Ground-state bootstrap of a triangle of quartic oscillators with a tail

On the whole of ℝ⁴, with ħ = 1, H = ½(p_x² + p_y² + p_z² + p_w²) + V and
  V = 0.5(x² + y² + z² + w²) + 0.5(x⁴ + y⁴ + z⁴ + w⁴) + 0.5(x²y² + x²z² + y²z² + z²w²).
Bound the ground energy E₀ on both sides.

Bounds, including derived ones, are rounded outwards (lower ones down, upper ones up). Widths, growth factors and percentages come from the printed numbers, and keep two significant digits.

Expanded, V = 0.5x⁴ + 0.5x²y² + 0.5x²z² + 0.5y⁴ + 0.5y²z² + 0.5z⁴ + 0.5z²w² + 0.5w⁴ + 0.5x² + 0.5y² + 0.5z² + 0.5w². The ground state is invariant under w → −w, z → −z, y → −y, x → −x and (x, y) → (y, x). The partial derivatives of V are
  V_x = 2x³ + xy² + xz² + x
  V_y = x²y + 2y³ + yz² + y
  V_z = x²z + y²z + 2z³ + zw² + z
  V_w = z²w + 2w³ + w
Stationarity, ⟨[H, O]⟩ = 0, gives
  O = xp_x: ⟨p_x²⟩ = 2⟨x⁴⟩ + ⟨x²y²⟩ + ⟨x²z²⟩ + ⟨x²⟩
  O = zp_z: ⟨p_z²⟩ = ⟨x²z²⟩ + ⟨y²z²⟩ + 2⟨z⁴⟩ + ⟨z²w²⟩ + ⟨z²⟩
  O = wp_w: ⟨p_w²⟩ = ⟨z²w²⟩ + 2⟨w⁴⟩ + ⟨w²⟩
So E₀ = ⟨ε⟩, with ε = 1.5x⁴ + 1.5x²y² + 1.5x²z² + 1.5y⁴ + 1.5y²z² + 1.5z⁴ + 1.5z²w² + 1.5w⁴ + x² + y² + z² + w².

Every state has ⟨O†O⟩ ≥ 0, and the ground state also has ⟨O†[H, O]⟩ ≥ 0, as O cannot lower its energy. For O = ∂_x + W, with a polynomial W, these are ⟨P⟩ ≥ 0 and ⟨N⟩ ≥ 0, where
  P = xV_x + W² − W_x, N = ½V_xx − 2WV_x + 0.5|∇W|², and likewise in the other variables.

From below:
  O = ∂_x + 1.5x: P₁ = 2x⁴ + x²y² + x²z² + 3.25x² − 1.5
  O = ∂_y + 1.5y: P₂ = x²y² + 2y⁴ + y²z² + 3.25y² − 1.5
  O = ∂_z + 1.6z: P₃ = x²z² + y²z² + 2z⁴ + z²w² + 3.56z² − 1.6
  O = ∂_w + 1.4w: P₄ = z²w² + 2w⁴ + 2.96w² − 1.4
  ε − 0.5P₁ − 0.5P₂ − 0.5P₃ − 0.5P₄ = 0.5x⁴ + 0.5x²y² + 0.5x²z² + 0.5y⁴ + 0.5y²z² + 0.5z⁴ + 0.5z²w² + 0.5w⁴ − 0.625x² − 0.625y² − 0.78z² − 0.48w² + 3
This equals 2.6 + vᵀGv, where the positive pivots of G's Gaussian elimination show that it is a sum of squares:
  v = (w², z², y², x², 1), G = [0.5, 0.25, 0, 0, −0.24; 0.25, 0.5, 0.25, 0.25, −0.39; 0, 0.25, 0.5, 0.25, −0.3125; 0, 0.25, 0.25, 0.5, −0.3125; −0.24, −0.39, −0.3125, −0.3125, 0.4], pivots ≈ 0.50, 0.38, 0.33, 0.31, 0.0061
Hence E₀ ≥ 2.6.

From above:
  O = ∂_x + 2x: N₅ = −8x⁴ − 4x²y² − 4x²z² − x² + 0.5y² + 0.5z² + 2.5
  O = ∂_y + 2y: N₆ = −4x²y² − 8y⁴ − 4y²z² + 0.5x² − y² + 0.5z² + 2.5
  O = ∂_z + 2.1z: N₇ = −4.2x²z² − 4.2y²z² − 8.4z⁴ − 4.2z²w² + 0.5x² + 0.5y² − 1.2z² + 0.5w² + 2.705
  O = ∂_w + 2w: N₈ = −4z²w² − 8w⁴ + 0.5z² − w² + 2.5
  −ε − 0.27N₅ − 0.27N₆ − 0.24N₇ − 0.28N₈ = 0.66x⁴ + 0.66x²y² + 0.588x²z² + 0.66y⁴ + 0.588y²z² + 0.516z⁴ + 0.628z²w² + 0.74w⁴ − 0.985x² − 0.985y² − 1.122z² − 0.84w² − 2.6992
This equals −3.49 + vᵀGv:
  v = (w², z², y², x², 1), G = [0.74, 0.314, 0, 0, −0.42; 0.314, 0.516, 0.294, 0.294, −0.561; 0, 0.294, 0.66, 0.33, −0.4925; 0, 0.294, 0.33, 0.66, −0.4925; −0.42, −0.561, −0.4925, −0.4925, 0.7908], pivots ≈ 0.74, 0.38, 0.43, 0.41, 0.023
Hence E₀ ≤ 3.49.

Give weight 1 to x, y, z and w and weight 2 to each momentum. Both conditions, for all O up to a total weight, and stationarity, for products of two such O, form a semidefinite program in the moments. Its least and greatest ⟨H⟩ bound E₀, and its duals are checked exactly. The width between the bounds is relative to the zero-point energy, E₀ − min V ≈ 2.95.

constraints | free moments | lower | upper | width | seconds
⟨V⟩ with position moments only | 10 | 0 | none | — | 0.06
weight 2, without ⟨O†[H, O]⟩ ≥ 0 | 10 | 2.60 | none | — | 0.1
weight 2 (19 operators) | 10 | 2.60 | 3.47 | 0.29 | 0.1
weight 3 (55 operators) | 27 | 2.9512 | 2.982 | 0.010 | 0.5
weight 4 (140 operators) | 60 | 2.9529967 | 2.95327 | 9.3×10⁻⁵ | 2
weight 5 (316 operators) | 127 | 2.95300384 | 2.95300402 | 6.1×10⁻⁸ | 8

Trial states give E₀ ≤ 2.9555 (Hartree product) and E₀ ≤ 2.95300387 (15 oscillator states a variable). The bootstrap's upper bound passes the first at weight 4.

With constraints left out at weight 4, each bound's distance from the opposite end of the best interval, [2.95300384, 2.95300387], grows by the factor in brackets:

restriction | lower | upper
momenta appear in no product | 2.9460 (×980) | 3.47 (×1900)
no product of two momenta | 2.952946 (×8.1) | 2.95327 (×1.0)
no O above weight 2 mixes three variables | 2.9529958 (×1.1) | 2.95329 (×1.1)
⟨O†O⟩ only without momenta | 2.55 (×56000) | 2.993 (×150)
no O of weight 4 acts on z | 2.95248 (×73) | 2.964 (×41)

The same constraints bound other means. The further columns are uncertified.

mean of | certified at weight 4 | a loose optimum at weight 2, without ⟨O†[H, O]⟩ ≥ 0 | Hartree product state
x² | [0.28332, 0.28351] | 0.33 | 0.28
z² | [0.27278, 0.27296] | 0.31 | 0.27
w² | [0.29412, 0.29436] | 0.35 | 0.29
x²y² | [0.07774, 0.07799] | 0.11 | 0.080
z²w² | [0.07766, 0.07791] | 0.11 | 0.080
y²w² | [0.08336, 0.08359] | 0.12 | 0.083
x⁴ | [0.22644, 0.22669] | 0.11 | 0.23
p_x² | [0.88934, 0.88952] | 0.76 | 0.89

The covariance of x² and y² is in [−0.00264, −0.00228], so they are anticorrelated. O = w − 0.03z²w − 0.05w³ has zero mean, ⟨O[H, O]⟩ ≤ 0.4511 and ⟨O²⟩ ≥ 0.2661, so E₁ − E₀ ≤ 1.696 (diagonalization gives 1.692). A Gaussian with variances 0.28, 0.28, 0.27 and 0.29 gives E₀ ≤ 2.9716, above the best upper bound by 0.63% of the zero-point energy.